Lower bounds from smaller clusters, for charges (−2, −2, +3, +3, −2) of masses (10, 3, 2, 2, 1)

Five point charges move in continuous three-dimensional space, with H = Σ pᵢ²/2mᵢ + Σᵢ<ⱼ qᵢqⱼ/rᵢⱼ and ħ = 1. Particles 1 to 5 have charges −2, −2, +3, +3, −2 and masses 10, 3, 2, 2, 1. E is the bottom of the spectrum, at zero total momentum, with identical particles symmetric in space. Labels such as 13 name groups of particles. Bound E by splitting H.

Bounds are rounded outwards (lower ones down, upper ones up), with each ν in the sums over pairs rounded down. Gaps, and percentages of them, come from the printed numbers.

If H is split into pieces, E is at least the sum of their ground energies. An attraction −g/r with kinetic energy νk²/2, where the momentum k is conjugate to the separation, has the ground energy −g²/(2ν). An isolated pair has ν = 1/mᵢ + 1/mⱼ:
attracting pairs | g | ν | energy alone
13, 14 | 6 | 0.6 | −30
23, 24 | 6 | 5/6 | −21.6
35, 45 | 6 | 1.5 | −12

Drop the repulsions (12, 15, 25, 34) and divide each particle's kinetic energy equally among its attractions. Rounded down, the pairs get ν₁₃ = ν₁₄ = 0.2166; ν₂₃ = ν₂₄ = 1/3; ν₃₅ = ν₄₅ = 2/3, so E ≥ −½[2 × 36/0.2166 + 2 × 36/(1/3) + 2 × 36/(2/3)] ≥ −328.21. Better, particle 1 gives 0.5 to 13 and 0.5 to 14; 2 gives 0.5 to 23 and 0.5 to 24; 3 gives 0.62 to 13 and 0.38 to 23; 4 gives 0.62 to 14 and 0.38 to 24; 5 gives 0.5 to 35 and 0.5 to 45. Then ν₁₃ = ν₁₄ = 0.36; ν₂₃ = ν₂₄ = 0.3566; ν₃₅ = ν₄₅ = 0.5, and E ≥ −½[2 × 36/0.36 + 2 × 36/0.3566 + 2 × 36/0.5] ≥ −272.96.

At zero total momentum p₁ can be eliminated, and any combination Σcₙpₙ with cⱼ − cᵢ = 1 (and c₁ = 0) is conjugate to the separation of i and j. A semidefinite program picks
k₁₃ = 0.368p₂ + p₃ + 0.198p₄ + 0.364p₅, ν₁₃ = 0.436
k₁₄ = 0.368p₂ + 0.198p₃ + p₄ + 0.364p₅, ν₁₄ = 0.436
k₂₃ = −0.551p₂ + 0.449p₃ − 0.121p₄ + 0.013p₅, ν₂₃ = 0.517
k₂₄ = −0.551p₂ − 0.121p₃ + 0.449p₄ + 0.013p₅, ν₂₄ = 0.517
k₃₅ = −0.008p₂ − 0.203p₃ + 0.053p₄ + 0.797p₅, ν₃₅ = 0.773
k₄₅ = −0.008p₂ + 0.053p₃ − 0.203p₄ + 0.797p₅, ν₄₅ = 0.773
To three decimals, Σνk² is 0.432p₂² + 0.599p₃² + 0.599p₄² + 1.098p₅² + 0.199p₂·p₃ + 0.199p₂·p₄ + 0.199p₂·p₅ + 0.2p₃·p₄ + 0.2p₃·p₅ + 0.2p₄·p₅, and twice the kinetic energy is 0.433p₂² + 0.6p₃² + 0.6p₄² + 1.1p₅² + 0.2p₂·p₃ + 0.2p₂·p₄ + 0.2p₂·p₅ + 0.2p₃·p₄ + 0.2p₃·p₅ + 0.2p₄·p₅. Unrounded, the latter minus the former is positive semidefinite. So E ≥ −½[2 × 36/0.436 + 2 × 36/0.517 + 2 × 36/0.773] ≥ −198.78.

A triple can also keep part of a repulsion. Each takes a positive part of the kinetic form, which fixes its three ν (rounded here, with their shares of the isolated values; the rest of each is spent in triples that lack that pair). Its energy is at least inf (hφ)/φ for its Hamiltonian h and any φ > 0 (Barta). Here log φ is a polynomial of 255 terms in compactified distances, and Bernstein expansions verify the infimum. With optimized shares:
134: potential −3.24/r₁₃ − 3.24/r₁₄ + 3.6/r₃₄, with ν₁₃ = 0.2529 (42%), ν₁₄ = 0.2529 (42%), ν₃₄ = 0.1210 (12%). Its pair 13 alone would have −20.75, and the triple is above −20.976.
234: potential −2.94/r₂₃ − 2.94/r₂₄ + 3.51/r₃₄, with ν₂₃ = 0.3390 (41%), ν₂₄ = 0.3390 (41%), ν₃₄ = 0.0102 (1.0%). Its pair 23 alone would have −12.75, and the triple is above −12.829.
123 (and likewise 124): potential −1.56/r₁₃ − 1.74/r₂₃ + 2/r₁₂, with ν₁₃ = 0.1588 (26%), ν₂₃ = 0.1976 (24%), ν₁₂ = 0.0042 (0.97%). Its pair 13 alone would have −7.662, and the triple is above −7.716.
135 (and likewise 145): potential −1.2/r₁₃ − 2.1/r₃₅ + 2/r₁₅, with ν₁₃ = 0.1207 (20%), ν₃₅ = 0.3550 (24%), ν₁₅ = 0.0760 (6.9%). Its pair 35 alone would have −6.211, and the triple is above −6.262.
235 (and likewise 245): potential −1.32/r₂₃ − 1.92/r₃₅ + 2/r₂₅, with ν₂₃ = 0.1542 (19%), ν₃₅ = 0.3263 (22%), ν₂₅ = 0.0421 (3.2%). Its pair 23 alone would have −5.650, and the triple is above −5.710.
345: potential −1.98/r₃₅ − 1.98/r₄₅ + 1.89/r₃₄, with ν₃₅ = 0.5315 (35%), ν₄₅ = 0.5315 (35%), ν₃₄ < 0.0001. Its pair 35 alone would have −3.688, and the triple is above −4.627.
So E ≥ −20.976 − 12.829 − 2 × 7.716 − 2 × 6.262 − 2 × 5.710 − 4.627 ≥ −77.81.

From above, 300 correlated Gaussians give E ≤ −57.95, in ball arithmetic. Relative to that energy:
pieces | E ≥ | gap | seconds
pairs, equal shares | −328.21 | 466% | –
pairs, tuned shares | −272.96 | 371% | –
pairs, mixed momenta | −198.78 | 243% | 0.02
triples | −77.81 | 34% | 130
Thus −77.81 ≤ E ≤ −57.95, from the row for triples. Triples close 86% of the gap that pairs leave.

The rest is uncertified. The triples' own trial energies add up to −77.11, so up to about 3.5% of their gap comes from bounding them, and the rest from the splitting. With the repulsions dropped, the best triples would give about −191. In the Gaussian state the repulsion is 17.5 (12), 11.1 (15), 10.2 (25) and 32.7 (34), or 51% of the pairs' gap of 140.83. Each triple's mean in that state exceeds its bound. The last column is the loss, relative to |E|, of the best splitting without that triple and its copies.
triple | mean | excess, over all copies | loss without it
134 | −18.304 | 2.672 | 20%
234 | −10.286 | 2.543 | 18%
123 (×2) | −5.632 | 4.168 | 29%
135 (×2) | −4.448 | 3.628 | 17%
235 (×2) | −3.657 | 4.106 | 13%
345 | −1.892 | 2.735 | 8.6%

The relaxations' optimal ⟨1/r⟩, beside the Gaussian state's:
pairs | coupling | pairs' optimum | triples' optimum | Gaussians
12 | +4 | dropped | 2.9 | 4.37
13, 14 | −6 | 13.8 | 7.4 | 7.07
15 | +4 | dropped | 1.6 | 2.77
23, 24 | −6 | 11.6 | 5.5 | 5.55
25 | +4 | dropped | 1.1 | 2.56
34 | +9 | dropped | 2.0 | 3.63
35, 45 | −6 | 7.76 | 3.3 | 2.99